Uncertainty principles compared for a Coulomb-plus-linear potential in two dimensions

(a) A particle in two dimensions has H = −∇² + V with V = 2r − 2/r (ħ²/2m = 1). E₀ is its lowest energy with angular momentum ℓ = 1. Find which inequalities for the kinetic energy T bound E₀, and how well.
(b) As in (a), with V = 2r − 4/r.
(c) As in (a), with V = 2r − 16/r.

Bounds are rounded outwards (lower ones down, upper ones up). Gaps and percentages come from the rounded numbers as printed.

(a) Writing ψ = re^(iθ)f(r) makes f a radial function in 4 dimensions, with ∇²f = f″ + 3f′/r and weight r³.

The radial field r^q has divergence (q + 3)r^(q − 1), so Cauchy–Schwarz gives 4T⟨r^(2q)⟩ ≥ (q + 3)²⟨r^(q − 1)⟩². The power means ⟨r^k⟩^(1/k) grow with k.

Hardy, q = −1. T ≥ ⟨1/r²⟩, so H ≥ U = 2r − 2/r + 1/r², and
  r²(U − 29/50) = 2r³ − 29r²/50 − 2r + 1 = (r − 2/3)²(2r + 1/6) + (48/25)(r − 25/36)² ≥ 0
gives E₀ ≥ 29/50 = 0.58.

Coulomb, q = 0. With s = 1/⟨1/r⟩, T ≥ 9/(4s²), while ⟨r⟩ ≥ s and ⟨1/r⟩ = 1/s. So ⟨H⟩ ≥ F = 2s − 2/s + 9/(4s²), and
  s²(F − 111/50) = 2s³ − 111s²/50 − 2s + 9/4 = 2s(s − 1)² + (16/9)(s − 9/8)² + s²/450 ≥ 0
gives E₀ ≥ 111/50 = 2.22.

Heisenberg, q = 1. With s = √⟨r²⟩, T ≥ 4/s². But ⟨r⟩ ≤ s and ⟨1/r⟩ ≥ 1/s point the wrong way for 2r and −2/r, so the minimum of 2s − 2/s + 4/s², about 3.411, is not shown to be a bound. Numerically it lies above E₀.

Sharing T. A share α holds off the attraction, as αT − 2⟨1/r⟩ ≥ −4/(9α) by q = 0, and the rest uses q = 1/2, with s = ⟨r⟩ and T ≥ 49/(16s²). The best share is near 0.45. For α = 1/2 the rest is at least F = 2s + 49/(32s²), and
  s²(F − 69/20) = 2s³ − 69s²/20 + 49/32 = (s − 23/20)²(2s + 23/20) + 83/8000 ≥ 0
gives E₀ ≥ −8/9 + 69/20 = 461/180 > 2.561.

Upper bound. The mean energy of any trial state is at least E₀. The state f = e^(−a²r²/2) has ⟨rⁿ⁺²⟩/⟨rⁿ⟩ = (n + 4)/(2a²) and ⟨r⟩ = 3√π/(4a), and kinetic energy 2a². So ⟨H⟩ = 2a² + 3√π/(2a) − √π·a, which has a minimum near a = 1.05, and a = 1 gives E₀ ≤ 2 + 3√π/2 − √π = 2 + √π/2 < 2.887.

A more flexible state does better. Take f = (1 + 3r)φ with φ = e^(−9r/4), so that f′/φ = 3/4 − 27r/4. Averaging over the normalized φ², ⟨rⁿ⁺¹⟩/⟨rⁿ⟩ = 2(n + 4)/9, so ⟨1/r⟩ = 3/2, ⟨r⟩ = 8/9, ⟨r²⟩ = 80/81 and ⟨r³⟩ = 320/243. Then
  norm = ⟨9r² + 6r + 1⟩ = 80/9 + 16/3 + 1 = 137/9
  kinetic = ⟨729r²/16 − 81r/8 + 9/16⟩ = 45 − 9 + 9/16 = 585/16
  potential = ⟨18r³ + 12r² − 16r − 12 − 2/r⟩ = 640/27 + 320/27 − 128/9 − 12 − 3 = 19/3
and E₀ ≤ (585/16 + 19/3)/(137/9) = 6177/2192 < 2.818.

So 2.561 ≤ E₀ ≤ 2.818, a gap of 11% of the kinetic energy (2.24). Numerically (uncertified) E₀ ≈ 2.8009. On the same scale the lower bounds 0.580, 2.220 and 2.561 miss it by 99%, 26% and 11%, and the upper bounds 2.887 and 2.818 by 3.8% and 0.76%.

(b) Hardy, q = −1. T ≥ ⟨1/r²⟩, so H ≥ U = 2r − 4/r + 1/r², and
  r²(U + 49/16) = 2r³ + 49r²/16 − 4r + 1 = 2r(r − 1/2)² + (81/16)(r − 4/9)² ≥ 0
gives E₀ ≥ −49/16 > −3.063.

Coulomb, q = 0. With s = 1/⟨1/r⟩, T ≥ 9/(4s²), while ⟨r⟩ ≥ s and ⟨1/r⟩ = 1/s. So ⟨H⟩ ≥ F = 2s − 4/s + 9/(4s²), and
  s²(F − 1/10) = 2s³ − s²/10 − 4s + 9/4 = (s − 5/6)²(2s + 97/30) + 1/216 ≥ 0
gives E₀ ≥ 1/10 = 0.1.

Heisenberg, q = 1. With s = √⟨r²⟩, T ≥ 4/s². But ⟨r⟩ ≤ s and ⟨1/r⟩ ≥ 1/s point the wrong way for 2r and −4/r, so the minimum of 2s − 4/s + 4/s², about 1.843, is not shown to be a bound. Numerically it lies above E₀.

Sharing T. A share α holds off the attraction, as αT − 4⟨1/r⟩ ≥ −16/(9α) by q = 0, and the rest uses q = 1/2, with s = ⟨r⟩ and T ≥ 49/(16s²). The best share is near 0.72. For α = 3/4 the rest is at least F = 2s + 49/(64s²), and
  s²(F − 41/15) = 2s³ − 41s²/15 + 49/64 = 2s(s − 7/8)² + (49/64)(s − 1)² + s²/960 ≥ 0
gives E₀ ≥ −64/27 + 41/15 = 49/135 > 0.362.

Upper bound. The state f = e^(−ar) has ⟨rⁿ⁺¹⟩/⟨rⁿ⟩ = (n + 4)/(2a), and kinetic energy a². So ⟨H⟩ = a² + 4/a − 8a/3, which has a minimum near a = 1.89, and a = 2 gives E₀ ≤ 4 + 2 − 16/3 = 2/3 < 0.667.

A more flexible state does better. Take f = (1 + 3r/2)φ with φ = e^(−5r/2), so that f′/φ = −15r/4 − 1. Averaging over the normalized φ², ⟨rⁿ⁺¹⟩/⟨rⁿ⟩ = (n + 4)/5, so ⟨1/r⟩ = 5/3, ⟨r⟩ = 4/5, ⟨r²⟩ = 4/5 and ⟨r³⟩ = 24/25. Then
  norm = ⟨9r²/4 + 3r + 1⟩ = 9/5 + 12/5 + 1 = 26/5
  kinetic = ⟨225r²/16 + 15r/2 + 1⟩ = 45/4 + 6 + 1 = 73/4
  potential = ⟨9r³/2 + 6r² − 7r − 12 − 4/r⟩ = 108/25 + 24/5 − 28/5 − 12 − 20/3 = −1136/75
and E₀ ≤ (73/4 − 1136/75)/(26/5) = 931/1560 < 0.597.

So 0.362 ≤ E₀ ≤ 0.597, a gap of 6.7% of the kinetic energy (3.50). Numerically (uncertified) E₀ ≈ 0.5916. On the same scale the lower bounds −3.063, 0.100 and 0.362 miss it by 104%, 14% and 6.6%, and the upper bounds 0.667 and 0.597 by 2.2% and 0.15%.

(c) Hardy, q = −1. T ≥ ⟨1/r²⟩, so H ≥ U = 2r − 16/r + 1/r², and
  r²(U + 64) = 2r³ + 64r² − 16r + 1 = 64(r − 1/8)² + 2r³ ≥ 0
gives E₀ ≥ −64.

Coulomb, q = 0. With s = 1/⟨1/r⟩, T ≥ 9/(4s²), while ⟨r⟩ ≥ s and ⟨1/r⟩ = 1/s. So ⟨H⟩ ≥ F = 2s − 16/s + 9/(4s²), and
  s²(F + 28) = 2s³ + 28s² − 16s + 9/4 = 2s(s − 1/4)² + 29(s − 129/464)² + 63/7424 ≥ 0
gives E₀ ≥ −28.

Heisenberg, q = 1. With s = √⟨r²⟩, T ≥ 4/s². But ⟨r⟩ ≤ s and ⟨1/r⟩ ≥ 1/s point the wrong way for 2r and −16/r, so the minimum of 2s − 16/s + 4/s², about −15.01, is not shown to be a bound. Numerically it lies above E₀.

Sharing T. A share α holds off the attraction, as αT − 16⟨1/r⟩ ≥ −256/(9α) by q = 0, and the rest uses q = 1/2, with s = ⟨r⟩ and T ≥ 49/(16s²). The best share is near 0.99. For α = 99/100 the rest is at least F = 2s + 49/(1600s²), and
  s²(F − 3/4) = 2s³ − 3s²/4 + 49/1600 = (s − 1/4)²(2s + 1/4) + 3/200 ≥ 0
gives E₀ ≥ −25600/891 + 3/4 = −99727/3564 > −27.9818.

Upper bound. The state f = e^(−ar) has ⟨rⁿ⁺¹⟩/⟨rⁿ⟩ = (n + 4)/(2a), and kinetic energy a². So ⟨H⟩ = a² + 4/a − 32a/3, which has a minimum near a = 5.40, and a = 27/5 gives E₀ ≤ 729/25 + 20/27 − 288/5 = −18697/675 < −27.6992.

So −27.9818 ≤ E₀ ≤ −27.6992, a gap of 0.97% of the kinetic energy (29.2). Numerically (uncertified) E₀ ≈ −27.70041. On the same scale the lower bounds −64.0000, −28.0000 and −27.9818 miss it by 124%, 1.0% and 0.96%, and the upper by 0.0041%.